Ground-state energy of soft matter in 8 dimensions with the flat-topped repulsion exp(−(r/1.38)³)

Identical classical particles lie in 8 dimensions at mean density 1, with the pair energy v(r) = exp(−(r/1.38)³). They may coincide. Bound e₀, the infimum of the energy per particle e over all periodic configurations, with any cell and any number of particles in it.

Bounds are rounded outwards (lower ones down, upper ones up). Unless stated otherwise, gaps come from the printed bounds, and shares of the gap are rounded so that they add up.

Poisson summation gives, for any smooth and rapidly falling radial h,
e = [ĥ(0) − h(0)]/2 + ½ Σ n (v − h)(r) + ½ Σ m ĥ(k),
where n is the mean number of partners at distance r, m ≥ 0 is the Bragg intensity at |k| > 0 (1 for each reciprocal vector of a lattice), and transforms use exp(−2πik·x). The first term is Cohn and Kumar's bound if h ≤ v and ĥ ≥ 0. Numerically v̂(0) = 214.2, and v̂ dips to −0.29 at k = 0.82, so h = v isn't allowed. The E₈ crystal has its first Bragg shell at 1.414, and putting that at the dip would take (1.414/0.82)⁸ = 78 particles per site.

The best trial crystal from a wider scan, and four of its rivals, with each pair on a site costing v(0) = 1. Both v and e use the unrounded r, and e covers all shells, with the tail bounded.
crystal | per site | first three r (n) on other sites | v(r) | e, at most
E₈ | 80 | 2.446 (19200), 3.459 (172800), 4.236 (5.38×10⁵) | 0.00382, 1.45×10⁻⁷, <10⁻¹² | 76.22884
E₈ | 79 | 2.442 (18960), 3.453 (170640), 4.229 (5.31×10⁵) | 0.00393, 1.57×10⁻⁷, <10⁻¹² | 76.23298
E₈ | 81 | 2.449 (19440), 3.464 (174960), 4.243 (5.44×10⁵) | 0.00373, 1.35×10⁻⁷, <10⁻¹² | 76.23328
E₈ | 78 | 2.438 (18720), 3.448 (168480), 4.223 (5.24×10⁵) | 0.00403, 1.69×10⁻⁷, <10⁻¹² | 76.2459
E₈ | 82 | 2.453 (19680), 3.469 (177120), 4.249 (5.51×10⁵) | 0.00363, 1.26×10⁻⁷, <10⁻¹² | 76.2462

A certificate of degree 3. With x = 0.3πr² and y = πk²/0.3, the transform takes x, x², x³ times e⁻ˣ to 4 − y, 20 − 10y + y², 120 − 90y + 18y² − y³ times 0.3^(−4) e⁻ʸ. So
h = (0.994 + 0.167x + 0.0263x² − 0.00953x³) e⁻ˣ has
ĥ = 0.3^(−4) (1.0444 + 0.4277y − 0.14524y² + 0.00953y³) e⁻ʸ.
Interval arithmetic proves h ≤ v and ĥ ≥ 0. It's nearly tight at r = 0 (v = 1.000, h = 0.9940), r = 2.5 (v = 0.002618, h = 0.002606) and k = 0.91 (ĥ = 0.00097). With ĥ(0) = 128.94 it gives e₀ ≥ 63.

Higher degrees, verified in the same way, with the best of five widths. Gaps are relative to the correlation energy, 30.87, by which the upper bound undercuts the 107.1 of uncorrelated particles. The shells (uncertified) are the first with a weight over 0.001 in the relaxed optimum, the cheapest n, m ≥ 0 that obey Poisson's formula to that degree. No configuration need have them.
degree | x/πr² | r (n) | k (m) | lower bound | gap | seconds (for that width)
3 | 0.3 | 0 (61.4), 2.505 (2.77×10⁴) | 0.915 (636) | 64.6 | 38% | 0.03
7 | 0.3 | 0 (74.6), 2.458 (2.06×10⁴), 3.617 (3.06×10⁵) | 0.835 (278), 1.252 (6311) | 73.98 | 7.3% | 0.03
15 | 0.25 | 0 (79.1), 2.448 (1.93×10⁴), 3.467 (181190) | 0.818 (242), 1.161 (2294) | 76.065 | 0.53% | 0.08
27 | 0.5 | 0 (79), 2.446 (1.92×10⁴), 3.459 (173200) | 0.818 (240), 1.157 (2165) | 76.21908 | 0.032% | 0.2
41 | 0.5 | 0 (79), 2.446 (1.92×10⁴), 3.459 (172781) | 0.818 (240), 1.157 (2160) | 76.22777 | 0.0035% | 0.4
So 76.22777 ≤ e₀ ≤ 76.22884.

The gap, from unrounded values, shell by shell in the best trial state:
shell | n or m | share of gap
r = 0 | 79 | 14.1%
r = 2.446 | 19200 | 0.3%
r = 3.459 | 172800 | 0.4%
k = 0.818 | 240 | 0.1%
k = 1.156 | 2160 | 0.4%
k = 1.416 | 6720 | 0.6%
Farther shells supply 84.1%.

The last h also proves e₀ ≥ 76.72777ρ − 0.5 at every density ρ. If no two particles are closer than r₀, h ≤ v is only needed beyond it, and degree 41 gives e ≥ 76.2824 for r₀ = 0.05. So no configuration that keeps all particles 0.05 apart can reach e₀.